Ground-state bootstrap of three planar rotors with dipole-like coupling

The angles φⱼ have period 2π, and nⱼ = −i ∂/∂φⱼ has no cut-off. H = n₁² + 2n₂² + n₃² + V, with
  V = −6 cos(φ₁ + φ₂) − 2 cos(φ₁ − φ₂) − 6 cos(φ₂ + φ₃) − 2 cos(φ₂ − φ₃).
Bound the ground energy E₀ on both sides.

Bounds are rounded outwards (lower ones down, upper ones up). Gaps and growth factors come from the printed numbers.

The ground state is invariant under (φ₁, φ₂, φ₃) → (−φ₁, −φ₂, −φ₃), (φ₁, φ₂, φ₃) → (φ₁ + π, φ₂ + π, φ₃ + π) and (φ₁, φ₃) → (φ₃, φ₁). For an angle θ, write i[H, θ] = 2κm with [θ, m] = i, and V′ = i[m, V]. The stationarity of m sin tθ is the recursion 2κt⟨m cos tθ m⟩ = ⟨V′ sin tθ⟩ − ½κt³⟨cos tθ⟩. For instance, at t = 1:
  θ = φ₁ + φ₂: κ = 3, m = (n₁ + 2n₂)/3, V′ = (18 sin(φ₁ + φ₂) − 2 sin(φ₁ − φ₂) + 12 sin(φ₂ + φ₃) + 4 sin(φ₂ − φ₃))/3
    ⟨m cos θ m⟩ = (18 + 2⟨cos 2φ₁⟩ − 9⟨cos(φ₁ + φ₂)⟩ + 4⟨cos(φ₁ + φ₃)⟩ + 12⟨cos(φ₁ − φ₃)⟩ − 2⟨cos 2φ₂⟩ − 18⟨cos(2φ₁ + 2φ₂)⟩ − 12⟨cos(φ₁ + 2φ₂ + φ₃)⟩ − 4⟨cos(φ₁ + 2φ₂ − φ₃)⟩)/36
  θ = φ₁ − φ₂: κ = 3, m = (n₁ − 2n₂)/3, V′ = (−6 sin(φ₁ + φ₂) + 6 sin(φ₁ − φ₂) − 12 sin(φ₂ + φ₃) − 4 sin(φ₂ − φ₃))/3
    ⟨m cos θ m⟩ = (6 + 6⟨cos 2φ₁⟩ + 12⟨cos(φ₁ + φ₃)⟩ + 4⟨cos(φ₁ − φ₃)⟩ − 9⟨cos(φ₁ − φ₂)⟩ − 6⟨cos 2φ₂⟩ − 6⟨cos(2φ₁ − 2φ₂)⟩ − 4⟨cos(φ₁ − 2φ₂ + φ₃)⟩ − 12⟨cos(φ₁ − 2φ₂ − φ₃)⟩)/36

For a real periodic F, H is the local energy ε = (H exp F)/exp F plus a positive form in the operators ∂ⱼ − ∂ⱼF. Take
  F = 0.6 cos(φ₁ + φ₂) + 0.3 cos(φ₁ − φ₂) + 0.6 cos(φ₂ + φ₃) + 0.3 cos(φ₂ − φ₃)
  ∂₁F = −0.6 sin(φ₁ + φ₂) − 0.3 sin(φ₁ − φ₂)
  ∂₂F = −0.6 sin(φ₁ + φ₂) + 0.3 sin(φ₁ − φ₂) − 0.6 sin(φ₂ + φ₃) − 0.3 sin(φ₂ − φ₃)
  ∂₃F = −0.6 sin(φ₂ + φ₃) + 0.3 sin(φ₂ − φ₃)
  ε = −1.35 − 0.18 cos 2φ₁ − 4.2 cos(φ₁ + φ₂) − 0.72 cos(φ₁ + φ₃) − 0.9 cos(φ₁ − φ₃) − 1.1 cos(φ₁ − φ₂) + 0.36 cos 2φ₂ − 4.2 cos(φ₂ + φ₃) − 1.1 cos(φ₂ − φ₃) − 0.18 cos 2φ₃ + 0.54 cos(2φ₁ + 2φ₂) + 0.135 cos(2φ₁ − 2φ₂) + 0.72 cos(φ₁ + 2φ₂ + φ₃) + 0.36 cos(φ₁ + 2φ₂ − φ₃) + 0.18 cos(φ₁ − 2φ₂ + φ₃) + 0.36 cos(φ₁ − 2φ₂ − φ₃) + 0.54 cos(2φ₂ + 2φ₃) + 0.135 cos(2φ₂ − 2φ₃)
A sum of squares proves ε ≥ −11, so E₀ ≥ −11. With more harmonics,
  F = 0.68 cos(φ₁ + φ₂) + 0.37 cos(φ₁ + φ₃) + 0.39 cos(φ₁ − φ₃) + 0.29 cos(φ₁ − φ₂) + 0.68 cos(φ₂ + φ₃) + 0.29 cos(φ₂ − φ₃) − 0.02 cos(φ₁ + 2φ₂ + φ₃)
  ε = −1.9305 − 0.1972 cos 2φ₁ − 4.2645 cos(φ₁ + φ₂) − 0.0488 cos(φ₁ + φ₃) − 0.313 cos(φ₁ − φ₃) − 1.4947 cos(φ₁ − φ₂) + 0.4092 cos 2φ₂ − 4.2645 cos(φ₂ + φ₃) − 1.4947 cos(φ₂ − φ₃) − 0.1972 cos 2φ₃ + 0.6936 cos(2φ₁ + 2φ₂) + 0.269 cos(2φ₁ + φ₂ + φ₃) + 0.2652 cos(2φ₁ + φ₂ − φ₃) + 0.1369 cos(2φ₁ + 2φ₃) + 0.1521 cos(2φ₁ − 2φ₃) + 0.1073 cos(2φ₁ − φ₂ + φ₃) + 0.1131 cos(2φ₁ − φ₂ − φ₃) + 0.12615 cos(2φ₁ − 2φ₂) − 0.0174 cos(φ₁ + 3φ₂) + 0.7248 cos(φ₁ + 2φ₂ + φ₃) + 0.3944 cos(φ₁ + 2φ₂ − φ₃) + 0.269 cos(φ₁ + φ₂ + 2φ₃) + 0.1131 cos(φ₁ + φ₂ − 2φ₃) + 0.1073 cos(φ₁ − φ₂ + 2φ₃) + 0.2652 cos(φ₁ − φ₂ − 2φ₃) + 0.1682 cos(φ₁ − 2φ₂ + φ₃) + 0.3944 cos(φ₁ − 2φ₂ − φ₃) − 0.0174 cos(3φ₂ + φ₃) + 0.6936 cos(2φ₂ + 2φ₃) + 0.12615 cos(2φ₂ − 2φ₃) − 0.068 cos(2φ₁ + 3φ₂ + φ₃) − 0.0148 cos(2φ₁ + 2φ₂ + 2φ₃) − 0.068 cos(φ₁ + 3φ₂ + 2φ₃) + 0.002 cos(2φ₁ + 4φ₂ + 2φ₃)
Now ε ≥ −9.45, so E₀ ≥ −9.45.

At level L, an operator O combines products of up to L of V's exponentials, and of up to L − 1 with one nⱼ. Every state has ⟨O†O⟩ ≥ 0, and the ground state is stationary and has ⟨O†[H, O]⟩ ≥ 0 too. The least and greatest ⟨H⟩ that they allow bound E₀, by exactly checked semidefinite duals. The gap is from the lower bound to the best trial energy, relative to the zero-point energy, E₀ − min V ≈ 7.29.

L | operators | lower, from ⟨O†O⟩ alone | lower | upper | gap | seconds
1 | 12 | −9.55 | −9.38 | none | 0.091 | 0.09
2 | 62 | −8.776 | −8.737 | −5.76 | 0.0033 | 1

Trial states give E₀ ≤ −8.52 (a product state) and E₀ ≤ −8.713 (all |nⱼ| ≤ 9). With constraints left out at level 2:

restriction | lower | distance from the best trial energy grows by
only multiples of one term's angle | −8.749 | ×1.5
⟨O†[H, O]⟩ ≥ 0 only at level 1, stationarity kept | −8.774 | ×2.5
no product of two exponentials | −8.82 | ×4.5
no new operator uses φ₁ + φ₂ or φ₂ + φ₃ | −8.99 | ×12
no new operator uses φ₁ − φ₂ or φ₂ − φ₃ | −8.90 | ×7.8

The constraints bound other means too. The last two columns are uncertified.

mean of | certified at level 2, with ⟨H⟩ ≤ the trial energy | an optimum of ⟨O†O⟩ ≥ 0 at level 1 | product state
cos(φ₁ − φ₂) | [0.663, 0.691] | 0.70 | 0.75
cos(φ₁ + φ₂) | [0.7733, 0.7808] | 0.78 | 0.75
n₁² | [0.798, 0.850] | 0.64 | 0.86
n₁n₂ | [0.155, 0.181] | 0.13 | 0 within 10⁻⁴

Second-order perturbation theory gives −13.33, which is provably too low. The harmonic approximation min V + ½Σω, with min V ≈ −16 and ω ≈ 3.34, 4, 8.30, gives −8.18, which is provably too high.